Casimir bounds for a Heisenberg magnet on a graph of six sites and six bonds

Site i has spin sᵢ and spin vector Sᵢ (ħ = 1). Enclose the lowest eigenvalue E₀ of
  (a) H = S₁·S₂ + S₂·S₃ + S₂·S₄ + S₂·S₅ + S₂·S₆ + S₅·S₆, with all spins 1/2
  (b) H = S₁·S₂ + S₂·S₃ + S₂·S₄ + S₂·S₅ + S₂·S₆ + S₅·S₆, with spin 3/2 on sites 1, 2, 3 and 4; 1/2 on sites 5 and 6
  (c) H = 3S₁·S₂ + 3S₂·S₃ + 3S₂·S₄ + 2S₂·S₅ + 2S₂·S₆ + S₅·S₆, with all spins 1
  (d) H = 5S₁·S₂ + 5S₂·S₃ + 5S₂·S₄ + S₂·S₅ + S₂·S₆ + 2S₅·S₆, with spin 1/2 on sites 1, 2, 3 and 4; 1 on sites 5 and 6

(a) Giving each term its own lowest eigenvalue, E₀ ≥ −9/2. Larger blocks can do better, and the addition of angular momenta solves some of them.

If the spins of two groups of sites add up to p ≥ q, the scalar product of their spin vectors is at least −q(p + 1). Allowing stars (a site with some of its neighbours), write H as the sum of the left sides in
  S₅·S₆ ≥ −(1/2)·(3/2) = −3/4
  S₂·(S₁ + S₃ + S₄ + S₅ + S₆) ≥ −(1/2)·(7/2) = −7/4
So E₀ ≥ −5/2 = −2.5.

Over all pairs of a group with total spin S, Σ Sᵢ·Sⱼ = [S(S+1) − Σ sᵢ(sᵢ+1)]/2. Allowing fully connected groups, write H as the sum of the left sides in
  S₂·(S₁ + S₃ + S₄) ≥ −(1/2)·(5/2) = −5/4
  S₂·S₅ + S₂·S₆ + S₅·S₆ ≥ (3/4 − 3·(3/4))/2 = −3/4
So E₀ ≥ −2.

For an upper bound, take the state with
  S₁ + S₃ + S₄ (spin 3/2) and S₂ coupled to spin 1 up, with scalar product −5/4 and ⟨S₁ᶻ⟩ = ⟨S₃ᶻ⟩ = ⟨S₄ᶻ⟩ = 5/12, ⟨S₂ᶻ⟩ = −1/4
  the singlet S₅·S₆ = −3/4
In a group of sites at its largest spin p, Sᵢ acts as sᵢ/p times the group's spin, and an inner bond gives sᵢsⱼ. The moments follow from a rule: if spins p and q are coupled to total spin S with Sᶻ = S, the first has the mean z component [S(S+1) + p(p+1) − q(q+1)]/(2S + 2). A bond between separate factors of the state gives ⟨Sᵢᶻ⟩⟨Sⱼᶻ⟩. This gives ⟨H⟩ = −5/12 − 5/12 − 5/12 − 3/4 = −2. The bounds meet, so E₀ = −2.

(b) Term by term, E₀ ≥ −29/2.

Allowing stars, write H as the sum of the left sides in
  S₅·S₆ ≥ −3/4
  S₂·(S₁ + S₃ + S₄ + S₅ + S₆) ≥ −(3/2)·(13/2) = −39/4
So E₀ ≥ −21/2 = −10.5. Allowing fully connected groups gains nothing.

For an upper bound, take the state with
  S₁ + S₃ + S₄ + S₅ + S₆ (spin 11/2) and S₂ coupled to spin 4 up, with scalar product −39/4 and ⟨S₁ᶻ⟩ = ⟨S₃ᶻ⟩ = ⟨S₄ᶻ⟩ = 78/55, ⟨S₂ᶻ⟩ = −6/5, ⟨S₅ᶻ⟩ = ⟨S₆ᶻ⟩ = 26/55
This gives ⟨H⟩ = −117/44 − 117/44 − 117/44 − 39/44 − 39/44 + 1/4 = −19/2 = −9.5.

Hence −10.5 ≤ E₀ ≤ −9.5, a gap of 11% of the trial energy's depth below the spectrum's mean (at 0). Numerically (uncertified) E₀ ≈ −9.5000, so the lower bound has all of the slack.

(c) Term by term, E₀ ≥ −28.

Allowing stars, write H as the sum of the left sides in
  S₅·S₆ ≥ −1·2 = −2
  S₂·(S₁ + S₃ + S₄) ≥ −1·4 = −4
  2S₂·(S₁ + S₃ + S₄ + S₅ + S₆) ≥ −2·1·6 = −12
The shared terms add up: 1 + 2 = 3 for S₁·S₂, S₂·S₃, S₂·S₄. So E₀ ≥ −18.

Allowing fully connected groups, write H as the sum of the left sides in
  2S₂·(S₁ + S₃ + S₄) ≥ −2·1·4 = −8
  S₂·(S₁ + S₃ + S₄ + S₅ + S₆) ≥ −1·6 = −6
  S₂·S₅ + S₂·S₆ + S₅·S₆ ≥ (0 − 3·2)/2 = −3
Here 2 + 1 = 3 for S₁·S₂, S₂·S₃, S₂·S₄; 1 + 1 = 2 for S₂·S₅, S₂·S₆. So E₀ ≥ −17.

For an upper bound, take the state with
  S₁ + S₃ + S₄ + S₅ + S₆ (spin 5) and S₂ coupled to spin 4 up, with scalar product −6 and ⟨S₁ᶻ⟩ = ⟨S₃ᶻ⟩ = ⟨S₄ᶻ⟩ = ⟨S₅ᶻ⟩ = ⟨S₆ᶻ⟩ = 24/25, ⟨S₂ᶻ⟩ = −4/5
This gives ⟨H⟩ = 3·(−6/5) + 3·(−6/5) + 3·(−6/5) + 2·(−6/5) + 2·(−6/5) + 1 = −73/5 = −14.6.

Hence −17 ≤ E₀ ≤ −14.6, a gap of 16% of the trial energy's depth below the spectrum's mean (at 0). Numerically E₀ ≈ −14.8167, so the lower bound has 91% of the slack.

(d) Term by term, E₀ ≥ −69/4.

Allowing stars, write H as the sum of the left sides in
  2S₅·S₆ ≥ −2·1·2 = −4
  4S₂·(S₁ + S₃ + S₄) ≥ −4·(1/2)·(5/2) = −5
  S₂·(S₁ + S₃ + S₄ + S₅ + S₆) ≥ −(1/2)·(9/2) = −9/4
Here 4 + 1 = 5 for S₁·S₂, S₂·S₃, S₂·S₄. So E₀ ≥ −45/4 = −11.25.

Allowing fully connected groups, write H as the sum of the left sides in
  S₅·S₆ ≥ −2
  5S₂·(S₁ + S₃ + S₄) ≥ −5·(1/2)·(5/2) = −25/4
  S₂·S₅ + S₂·S₆ + S₅·S₆ ≥ (3/4 − 3/4 − 2·2)/2 = −2
Here 1 + 1 = 2 for S₅·S₆. So E₀ ≥ −41/4 = −10.25.

For an upper bound, take the state with
  S₁ + S₃ + S₄ (spin 3/2) and S₂ coupled to spin 1 up, with scalar product −5/4 and ⟨S₁ᶻ⟩ = ⟨S₃ᶻ⟩ = ⟨S₄ᶻ⟩ = 5/12, ⟨S₂ᶻ⟩ = −1/4
  the singlet S₅·S₆ = −2
This gives ⟨H⟩ = 5·(−5/12) + 5·(−5/12) + 5·(−5/12) + 2·(−2) = −41/4 = −10.25. The bounds meet, so E₀ = −41/4 = −10.25.